Heisenberg network of six spins with a uniform cavity mode

With Pauli matrices X, Y, Z, and no cut-off on the quanta, whose energy is the unit,
H = h + a†a + gV(a + a†), g = 0.4,
h = 0.5(X₁ + X₂ + X₃ + X₄ + X₅ + X₆) + 0.5(X₁X₂ + Y₁Y₂ + Z₁Z₂ + X₂X₃ + Y₂Y₃ + Z₂Z₃ + X₂X₅ + Y₂Y₅ + Z₂Z₅ + X₂X₆ + Y₂Y₆ + Z₂Z₆ + X₃X₄ + Y₃Y₄ + Z₃Z₄ + X₄X₅ + Y₄Y₅ + Z₄Z₅ + X₄X₆ + Y₄Y₆ + Z₄Z₆),
V = Z₁ + Z₂ + Z₃ + Z₄ + Z₅ + Z₆.
Enclose the lowest energy E.

Bounds are rounded outwards (lower ones down, upper ones up). Gaps come from the printed numbers.

h has the lowest level −6.446. With |A|² = A†A, dropping |a + gV|² leaves h − 0.16V² ≥ −6.816, where
V² = 6 + 2(Z₁Z₂ + Z₁Z₃ + Z₁Z₄ + Z₁Z₅ + Z₁Z₆ + Z₂Z₃ + Z₂Z₄ + Z₂Z₅ + Z₂Z₆ + Z₃Z₄ + Z₃Z₅ + Z₃Z₆ + Z₄Z₅ + Z₄Z₆ + Z₅Z₆).
The bound ignores the commutators
C = [h, V] = −i(Y₁ + Y₂ + Y₃ + Y₄ + Y₅ + Y₆),
D = [V, C] = −2(X₁ + X₂ + X₃ + X₄ + X₅ + X₆),
C†C = 6 + 2(Y₁Y₂ + Y₁Y₃ + Y₁Y₄ + Y₁Y₅ + Y₁Y₆ + Y₂Y₃ + Y₂Y₄ + Y₂Y₅ + Y₂Y₆ + Y₃Y₄ + Y₃Y₅ + Y₃Y₆ + Y₄Y₅ + Y₄Y₆ + Y₅Y₆).

Eigenstates have ⟨[H, Va]⟩ = ⟨(C − V)a − gV²⟩ = 0. Adding cg times this and its adjoint turns the square into |a + g(1 − c)V − gcC|², and leaves h − g²[(1 + c²)V² − c(1 − c)D + c²C†C]. Its lowest level, a lower bound on E for any c, is at least −6.753 at c = 0.15, −6.745 at 0.2, −6.743 at 0.25, −6.747 at 0.3 and −6.774 at 0.4 (near the best of eleven values tried, 20 ms in all). For c = 0.25 the operator is
h − 0.17V² + 0.03D − 0.01C†C = −1.08 + 0.44(X₁ + X₂ + X₃ + X₄ + X₅ + X₆) + 0.5(X₁X₂ + X₂X₃ + X₂X₅ + X₂X₆ + X₃X₄ + X₄X₅ + X₄X₆) + 0.48(Y₁Y₂ + Y₂Y₃ + Y₂Y₅ + Y₂Y₆ + Y₃Y₄ + Y₄Y₅ + Y₄Y₆) + 0.16(Z₁Z₂ + Z₂Z₃ + Z₂Z₅ + Z₂Z₆ + Z₃Z₄ + Z₄Z₅ + Z₄Z₆) − 0.02(Y₁Y₃ + Y₁Y₄ + Y₁Y₅ + Y₁Y₆ + Y₂Y₄ + Y₃Y₅ + Y₃Y₆ + Y₅Y₆) − 0.34(Z₁Z₃ + Z₁Z₄ + Z₁Z₅ + Z₁Z₆ + Z₂Z₄ + Z₃Z₅ + Z₃Z₆ + Z₅Z₆).

The adiabatic bound works with the coordinate q = (a + a†)/2 instead. The zero-point energy of an oscillator of frequency κ gives a†a ≥ (1 − κ²)q² − (1 − κ)/2, and what is left can be minimized at each q. The lowest level of h + 0.8qV is concave in q, so it lies above its chords, and its slope is at most 4.8 in size. At q = 0, ±0.4, …, ±2.8 it is at least −6.446, −6.634, −7.071, −7.611, −8.195, −8.799, −9.951, −11.195. With κ = 0.45 the worst piece is −6.197 − 1.0925q + 0.7975q² − 0.275, at q ≈ 0.685, so E ≥ −6.847. A finer and wider grid gives −6.836 at κ = 0.45, and a coherent state at q = 0.5 gives E ≤ −6.476.

Ritz gives −6.605 with 1 quantum, −6.644 with 2 and −6.65559 with 4. From below, E ≥ x if every 64×64 pivot Fₙ = h + n − x − (n + 1)g²VFₙ₊₁⁻¹V is positive, where a completed square shows Fₙ ≥ n/2 for large n. With that and Ritz at 31 quanta, E is in [−6.6558378, −6.6558377] (0.2 s). Relative to the shift from h's level (≈ 0.210) the gaps are 76% (square), 42% (commutator) and 86% (adiabatic).

uncertified means | h | V² | D | C†C
lowest level at c = 0 | −6.40 | 2.61 | 3.81 | 1.39
at c = 0.25 | −6.39 | 2.68 | 3.76 | 1.32
Ritz state, with ⟨a†a⟩ ≈ 0.19 | −6.30 | 2.61 | 3.41 | 1.87

As g varies, with the lower bounds on the left:
g | square | commutator (c) | adiabatic (κ) | E | coherent state
0.1 | −6.467 | −6.462 (0.25) | −6.467 (0.96) | [−6.457, −6.456] | −6.445
0.2 | −6.530 | −6.510 (0.25) | −6.532 (0.85) | [−6.489, −6.488] | −6.445
0.3 | −6.643 | −6.599 (0.25) | −6.646 (0.65) | [−6.551, −6.550] | −6.445
0.4 | −6.816 | −6.743 (0.25) | −6.836 (0.45) | [−6.656, −6.655] | −6.476
0.6 | −9.669 | −9.664 (0.02) | −10.134 (0) | [−9.637, −9.636] | −9.627
0.8 | −19.658 | −19.655 (0.01) | −20.138 (0) | [−19.639, −19.638] | −19.636